The first gap of a non-separable two-dimensional optical lattice, without searching the zone

An atom in the infinite continuum has H = −(∂x² + ∂y²) + V, of period 2π in each coordinate, with

V = −1.5 C₁ − 2 C₂ + C₃ + 0.6 C₄
C₁ = cos x
C₂ = cos y
C₃ = cos x cos y
C₄ = cos 2y

All quantities are dimensionless, and Eₙ(k) is the nth Bloch level. Bound Δ = min E₂(k) − max E₁(k).

Bounds are rounded outwards (lower ones down, upper ones up). Percentages and bounds on Δ come from the printed numbers.

First compare with separable potentials. For factors in [−1, 1], a product falls short of 1 by at most the sum of their shortfalls, and is at most the mean of their squares. Both bounds are exact at the origin:

−1 + cos x + cos y ≤ C₃ ≤ 1/2 + (1/4) cos 2x + (1/4) cos 2y
V ≥ V₋ = −1 − 0.5 cos x − cos y + 0.6 cos 2y
V ≤ V₊ = 0.5 − 1.5 cos x + 0.25 cos 2x − 2 cos y + 0.85 cos 2y

Their bands are sums of one-dimensional bands, whose edges are periodic or antiperiodic levels. Leaving out the constants:

axis | V₋: band 1 starts above | V₋: band 2 starts above | V₊: band 1 ends below
x | −0.114 | 0.464 | −0.635
y | −0.322 | 0.401 | −0.865

So E₁ ≤ 0.5 − 0.635 − 0.865 = −1 and, exciting along x, E₂ ≥ −1 + 0.464 − 0.322 = −0.858. That proves Δ ≥ 0.142.

Next put walls at x, y = ±π. Every Bloch state is allowed by free (Neumann) walls, and every state within hard (Dirichlet) walls obeys any Bloch condition. So at all k, E₂ is at least the second free level N₂, and E₁ at most the first hard level D₁. The box's states separate by parity. Term by term V ≥ −(1.5×1 + 2×1 + 1×1 + 0.6×1) = −5.1, and subdividing the cell proves V ≥ v = −2.31.

The factor cosⁿ(x/2) vanishes on the walls, and has ⟨−∂x²⟩ = n²/(8n − 4) and ⟨cos hx⟩ = n!²/[(n − h)!(n + h)!]. The product with n = 2 and 2 has kinetic energy 1/3 + 1/3, and ⟨C₁⟩ = 2/3, ⟨C₂⟩ = 2/3, ⟨C₃⟩ = 4/9 and ⟨C₄⟩ = 1/6. So D₁ ≤ −1.122, which with the bound from V₋ gives Δ ≥ 0.264.

N₂ is the least of the second all-even free level and the other parities' lowest ones. To see how one is bounded, take the lowest that is odd only in x.

function | kinetic energy t | mean square
f₁ = sin(x/2) | 0.25 | 1/2
f₂ = sin(x/2) cos y | 1.25 | 1/4
f₃ = sin(3x/2) | 2.25 | 1/2
f₄ = sin(3x/2) cos y | 3.25 | 1/4
f₅ = sin(x/2) cos 2y | 4.25 | 1/4
f₆ = sin(3x/2) cos 2y | 6.25 | 1/4
f₇ = sin(x/2) cos 3y | 9.25 | 1/4

C₁f₁ = −(1/2) f₁ + (1/2) f₃
C₂f₁ = f₂
C₃f₁ = −(1/2) f₂ + (1/2) f₄
C₄f₁ = f₅
Vf₁ = 0.75 f₁ − 2.5 f₂ − 0.75 f₃ + 0.5 f₄ + 0.6 f₅
C₁f₂ = −(1/2) f₂ + (1/2) f₄
C₂f₂ = (1/2) f₁ + (1/2) f₅
C₃f₂ = −(1/4) f₁ + (1/4) f₃ − (1/4) f₅ + (1/4) f₆
C₄f₂ = (1/2) f₂ + (1/2) f₇
Vf₂ = −1.25 f₁ + 1.05 f₂ + 0.25 f₃ − 0.75 f₄ − 1.25 f₅ + 0.25 f₆ + 0.3 f₇

Orthogonal to f₁ and f₂, H ≥ t + v ≥ 2.25 − 2.31 = −0.06. So E = −0.64 is a lower bound if the Schur complement of H − E on f₁ and f₂ is nonnegative. Each other function lowers that by at most the product of its couplings over t + v − E, which leaves 1/2 × [[a, b], [b, c]], with
a = 1.64 − 0.5625/0.58 − 0.125/1.58 − 0.18/2.58 ≥ 0.521
c = 1.47 − 0.0625/0.58 − 0.28125/1.58 − 0.78125/2.58 − 0.03125/4.58 − 0.045/7.58 ≥ 0.868
|b| = |−1.25 + 0.1875/0.58 + 0.1875/1.58 + 0.375/2.58| ≤ 0.663
As a > 0 and ac ≥ b², this level is at least −0.64. That is above the −0.858 from V₋.

In large bases of sines and cosines, Ritz's method and a Schur complement, with V ≥ −2.31 on the omitted functions, give:

walls | first function | its energy | lowest level | second level
free | 1 | 0 | [−1.227, −1.226] | [0.247, 0.248]
free | sin(y/2) | 1.25 | [−0.310, −0.309] | –
free | sin(x/2) | 1 | [−0.36670, −0.36669] | –
free | sin(x/2) sin(y/2) | 2.5 | [0.947, 0.948] | –
hard | cos(x/2) cos(y/2) | −1 | [−1.15903, −1.15902] | –

So N₂ ≥ −0.36670, from the sin(x/2) level, D₁ ≤ −1.15902, and Δ ≥ 0.79232. Conversely, E₂ ≤ −0.36669 at k = (1/2, 0) and E₁ ≥ −1.15903 at (1/2, 1/2), so Δ ≤ 0.79234. Reflected in the walls, a box's states are Bloch states, and here the walls lose nothing within the precision. Smaller bases, with at least one function for each level, fall short of that upper bound on Δ as follows.

kinetic energy up to | free functions | N₂ ≥ | D₁ ≤ | Δ ≥ | relative shortfall | time
1 | 6 | −2.17 | −0.99 | −1.18 | 249% | 19 ms
2.5 | 13 | −0.71 | −1.15 | 0.44 | 44% | 41 ms
5 | 22 | −0.369 | −1.150 | 0.781 | 1.4% | 19 ms
10 | 39 | −0.36687 | −1.15873 | 0.79186 | 0.061% | 26 ms
20 | 71 | −0.36670 | −1.15902 | 0.79232 | 0.0025% | 27 ms

Moving one pair of walls to 0 and 2π gives N₂ ≥ −1.186 and D₁ ≤ −0.359 for x; N₂ ≥ −1.202 and D₁ ≤ −0.294 for y. Each of these fails to separate the bands.